Critical couplings of the tail 1/r⁵ with interior 3 in four dimensions, from Birman–Schwinger traces

In the continuum in four dimensions, H = −∇² − g v(r) (ħ = 1, mass ½), with v(r) = 3 for r < 1 and v(r) = 1/r⁵ beyond. Bound states with ℓ = 0 appear at couplings g₁ < g₂ < …. Bound the first two from the sums Tₙ = Σⱼ gⱼ⁻ⁿ, then repeat for ℓ = 1 and for ℓ = 2.

Bounds are rounded outwards (lower ones down, upper ones up). Percentages come from the printed numbers.

At zero energy and r < 1 the radial function is f, with f″ + 3f′/r = −g v f and f(0) = 1, and for r > 1 the decaying radial function is h/r², with h″ − h′/r = −g v h and h(∞) = 1. They match when the Jost function D(g) = f h + (f′h − f h′)/2, at r = 1, vanishes. In f = Σ(−g)ⁿfₙ and h = Σ(−g)ⁿhₙ, each order multiplies by v and then turns r^p into r^(p+2)/((p + 2)(p + 4)) inside, and r^(−p) into r^(2−p)/((p − 2)p) outside. With D = Σ(−g)ⁿdₙ:

f₁ = 3r²/8 and h₁ = 1/(15r³), so at r = 1, f₁ = 3/8, f₁′ = 3/4, h₁′ = −1/5
d₁ = 3/4 + 1/6 = 11/12 ≈ 0.9166667
f₂ = 3r⁴/64 and h₂ = 1/(720r⁶), so at r = 1, f₂ = 3/64, f₂′ = 3/16, h₂′ = −1/120
d₂ = 9/64 + 7/80 + 1/180 = 673/2880 ≈ 0.2336806
f₃ = 3r⁶/1024 and h₃ = 1/(71280r⁹), so at r = 1, f₃ = 3/1024, f₃′ = 9/512, h₃′ = −1/7920
d₃ = 3/256 + 9/640 + 1/384 + 1/12960 = 2951/103680 ≈ 0.02846258
d₄ = 448661/218972160, d₅ ≈ 0.00009775543, d₆ ≈ 3.323082×10⁻⁶

Decimals are shown rounded, and later steps use unrounded values. D is the determinant Π(1 − g/gⱼ) of a positive kernel, so T₁ = d₁, T₂ = d₁T₁ − 2d₂, and so on by Newton's identities:

T₂ = 121/144 − 673/1440 = 179/480 ≈ 0.3729167
T₃ = 1969/5760 − 7403/34560 + 2951/34560 = 409/1920 ≈ 0.2130208
T₄ = 4499/23040 − 120467/1382400 + 32461/1244160 − 448661/54743040 = 425849/3379200 ≈ 0.1260207
T₅ ≈ 0.07496486, T₆ ≈ 0.04463792

Positivity means Tₙ^(−1/n) < g₁ < Tₙ₋₁/Tₙ. By Bonferroni's inequalities, the first zero of D cut off at order n is a lower bound for odd n and an upper one for even n. A validated node count gives 1.67901023 < g₁ < 1.67901024, and brackets give each printed bound's relative error, from the middle of that interval.

n | Tₙ^(−1/n) | Tₙ₋₁/Tₙ | zero at order n
1 | 1.09 (35%) | none | 1.09 (35%)
2 | 1.637 (2.5%) | 2.46 (47%) | none
3 | 1.6744 (0.27%) | 1.751 (4.3%) | 1.639 (2.4%)
4 | 1.67837 (0.038%) | 1.691 (0.71%) | 1.6828 (0.23%)
5 | 1.678914 (0.0057%) | 1.6811 (0.12%) | 1.67879 (0.013%)
6 | 1.678994 (0.00097%) | 1.67940 (0.023%) | 1.6790194 (0.00055%)

Four traces also define a 2×2 Ritz problem, (T₁ − gT₂)(T₃ − gT₄) = (T₂ − gT₃)², or g² − 22.30836g + 34.75008 = 0. Its roots G₁ ≈ 1.684986 and G₂ ≈ 20.623 give g₁ ≤ 1.6850, 2.0 times closer than T₃/T₄, and g₂ ≤ 20.7. Taking G₂⁻⁴ ≈ 5.53×10⁻⁶ out of T₄ raises that trace's bound from 1.678377 to g₁ ≥ 1.678395, which removes 2.8% of its error. Taking G₁⁻² ≈ 0.352215 out of T₂ gives g₂ ≥ 6.95, which is 19% below the node count's g₂ ≈ 8.6148.

For ℓ = 1, the divisors are (p + 2)(p + 6) and (p − 2)(p + 2), and D = f h + (f′h − f h′)/4:
f₁ = r²/4 and h₁ = 1/(21r³), so at r = 1, f₁ = 1/4, f₁′ = 1/2, h₁′ = −1/7
d₁ = 3/8 + 1/12 = 11/24 ≈ 0.4583333
f₂ = 3r⁴/128 and h₂ = 1/(1260r⁶), so at r = 1, f₂ = 3/128, f₂′ = 3/32, h₂′ = −1/210
d₂ = 3/64 + 3/112 + 1/504 = 305/4032 ≈ 0.07564484
f₃ = 3r⁶/2560 and h₃ = 1/(147420r⁹), so at r = 1, f₃ = 3/2560, f₃′ = 9/1280, h₃′ = −1/16380
d₃ = 3/1024 + 11/3584 + 1/1680 + 1/45360 = 19207/2903040 ≈ 0.006616168
d₄ = 18779/51757056
T₂ = 121/576 − 305/2016 = 79/1344 ≈ 0.05877976
T₃ = 869/32256 − 3355/96768 + 19207/967680 = 1303/107520 ≈ 0.01211868
T₄ = 14333/2580480 − 24095/5419008 + 211277/69672960 − 18779/12939264 = 26311/9784320 ≈ 0.002689098
Then g² − 46.43439g + 187.4024 = 0, so 4.3914 ≤ g₁ ≤ 4.466 and, from T₂, 10.7 ≤ g₂ ≤ 42.0.

For ℓ = 2, the divisors are (p + 2)(p + 8) and (p − 2)(p + 4), and D = f h + (f′h − f h′)/6:
f₁ = 3r²/16 and h₁ = 1/(27r³), so at r = 1, f₁ = 3/16, f₁′ = 3/8, h₁′ = −1/9
d₁ = 1/4 + 1/18 = 11/36 ≈ 0.3055556
f₂ = 9r⁴/640 and h₂ = 1/(1944r⁶), so at r = 1, f₂ = 9/640, f₂′ = 9/160, h₂′ = −1/324
d₂ = 3/128 + 11/864 + 1/972 = 1157/31104 ≈ 0.03719779
f₃ = 3r⁶/5120 and h₃ = 1/(262440r⁹), so at r = 1, f₃ = 3/5120, f₃′ = 9/2560, h₃′ = −1/29160
d₃ = 3/2560 + 13/11520 + 7/31104 + 1/104976 = 42577/16796160 ≈ 0.002534925
d₄ = 542947/4837294080
T₂ = 121/1296 − 1157/15552 = 295/15552 ≈ 0.01896862
T₃ = 3245/559872 − 12727/1119744 + 42577/5598720 = 89/43740 ≈ 0.002034751
T₄ = 979/1574640 − 341315/483729408 + 468347/604661760 − 542947/1209323520 = 584663/2418647040 ≈ 0.0002417314
Then g² − 79.23135g + 588.4524 = 0, so 8.020 ≤ g₁ ≤ 8.30 and, from T₃, 15.2 ≤ g₂ ≤ 71.0.

In these two cases node counts give g₁ ≈ 4.4015 and 8.0649, and g₂ ≈ 14.477 and 21.360, so g₂/g₁ goes from 5.13 to 3.29 and 2.65. Bargmann's 1/T₁ now falls short of g₁ by 50% and 59%, and T₂^(−1/2) by 6.3% and 10%. These intervals don't order the second ℓ = 0 level and the first ℓ = 2 level, which the node count puts at g ≈ 8.6148 and 8.0649.